Consistent marginals for a spin-½ chain with XXZ, ZXX, XX and Z terms

Each site n ∈ ℤ has a spin ½, with Pauli matrices Xₙ, Yₙ, Zₙ, and

H = Σₙ [−XₙXₙ₊₁Zₙ₊₂ − ZₙXₙ₊₁Xₙ₊₂ + XₙXₙ₊₁ + Zₙ].

Bound the ground-state energy per site, e, by requiring a cluster's density matrix to look translation invariant.

Gaps and percentages come from the printed, rounded numbers, unless stated otherwise.

On sites 1…5, sharing each term equally among its copies gives

K = −(1/3) (X₁X₂Z₃ + X₂X₃Z₄ + X₃X₄Z₅ + Z₁X₂X₃ + Z₂X₃X₄ + Z₃X₄X₅) + (1/4) (X₁X₂ + X₂X₃ + X₃X₄ + X₄X₅) + (1/5) (Z₁ + Z₂ + Z₃ + Z₄ + Z₅),

whose translates add up to H. The sectors of K begin at −2.184 for even parity of the number of steps down from all spins up and −2.244 for odd. So e ≥ −2.244 (bounds are verified and rounded outwards). Averaged over translations, the true state has the same reduced density matrix (marginal) on sites 1…4 and on 2…5, and minimizing ⟨K⟩ under that condition raises the bound to −2.102. To see what matters, each row below requires one more operator to have the same mean on all its copies in the cluster. Each was picked for its gain and simplicity, from up to 13 tried at that step.

operator | copies' means in the previous optimal density matrix | e ≥ | part of the full gain so far | lost if only this row is dropped (from unrounded values)
Zₙ | −0.83, −0.56, −0.49, −0.56, −0.83 | −2.138 | 75% | 31%
XₙXₙ₊₁ | −0.638, −0.576, −0.576, −0.638 | −2.129 | 81% | 18%
ZₙZₙ₊₁ | 0.445, 0.513, 0.513, 0.445 | −2.118 | 89% | 5%
XₙXₙ₊₂ | 0.472, 0.543, 0.472 | −2.111 | 94% | 3%
ZₙYₙ₊₁Yₙ₊₂ | −0.269, −0.306, −0.286 | −2.110 | 94% | 0.5%

The multipliers of these conditions add terms that cancel between translates. Rounded, they give the certificate

K′ = −0.34 X₁X₂Z₃ − 0.32 X₂X₃Z₄ − 0.34 X₃X₄Z₅ − 0.34 Z₁X₂X₃ − 0.32 Z₂X₃X₄ − 0.34 Z₃X₄X₅ − 0.18 X₁X₂ + 0.7 X₂X₃ + 0.68 X₃X₄ − 0.2 X₄X₅ − 0.26 Z₁ + 0.28 Z₂ + 1.02 Z₃ + 0.22 Z₄ − 0.26 Z₅ − 0.12 Z₁Z₂ + 0.16 Z₂Z₃ + 0.1 Z₃Z₄ − 0.14 Z₄Z₅ − 0.06 X₁X₃ + 0.16 X₂X₄ − 0.1 X₃X₅ + 0.04 Z₁Y₂Y₃ − 0.04 Z₂Y₃Y₄.

The sectors of K′ begin at −2.108 for even parity and −2.114 for odd. So e ≥ −2.114. The last row's −2.110 uses the multipliers before rounding, and the full −2.102 uses all the conditions, in separate certificates.

Matrix-product states of bond dimension χ give e ≤ −2.048 (χ = 2), −2.0893 (χ = 4), −2.0899 (χ = 8) and −2.0900 (χ = 16 to 32). The best product state found has −2.0152, so the correlation energy is about 0.0748. The table's three lower bounds impose no condition, equal means for the terms of H, and equal marginals. The gap from the third to −2.0900 is given relative to the correlation energy.

cluster | states | no condition | terms of H | marginals | gap | time
1, 2, 3 | 8 | −2.618 | −2.450 | −2.450 | 481% | 0.04 s
1…4 | 16 | −2.353 | −2.193 | −2.193 | 138% | 0.04 s
1…5 | 32 | −2.244 | −2.128 | −2.102 | 16% | 0.05 s
1…6 | 64 | −2.209 | −2.115 | −2.102 | 16% | 0.09 s
1…7 | 128 | −2.189 | −2.108 | −2.0993 | 12% | 0.6 s

Hence −2.0993 ≤ e ≤ −2.0900. The lower bound comes from the marginals on sites 1…7, by a separate certificate that is not printed. On sites 1…7, operators outside H close 48% of the gap left at −2.108.

uncertified mean | optimum on 5 spins | on 7 | trial state
XₙXₙ₊₁Zₙ₊₂ | 0.440 | 0.439 | 0.438
ZₙXₙ₊₁Xₙ₊₂ | 0.440 | 0.439 | 0.438
XₙXₙ₊₁ | −0.612 | −0.611 | −0.607
Zₙ | −0.610 | −0.611 | −0.606
ZₙZₙ₊₁ | 0.512 | 0.508 | 0.488
XₙXₙ₊₂ | 0.517 | 0.508 | 0.490
ZₙYₙ₊₁Yₙ₊₂ | −0.311 | −0.298 | −0.263

The optimum has entropy 0.80 bits on sites 1…5 but 1.00 on 1…4, a drop that no translation-invariant state can have. On 1…7 the drop is 0.71 bits.

With coefficient g on O = Zₙ, equal marginals within sites 1…6 and freshly optimized trial states with χ ≤ 16 give:

g | e ≥ | e ≤ | product state | gap | ⟨O⟩ at the optimum | in the trial state
0.25 | −1.7052 | −1.7005 | −1.6290 | 6.6% | −0.448 | −0.453
0.5 | −1.8235 | −1.8186 | −1.7500 | 7.1% | −0.499 | −0.493
1 | −2.102 | −2.0900 | −2.0152 | 16% | −0.611 | −0.606
1.5 | −2.4314 | −2.4240 | −2.3091 | 6.4% | −0.704 | −0.713
2 | −2.8011 | −2.7973 | −2.6296 | 2.3% | −0.771 | −0.776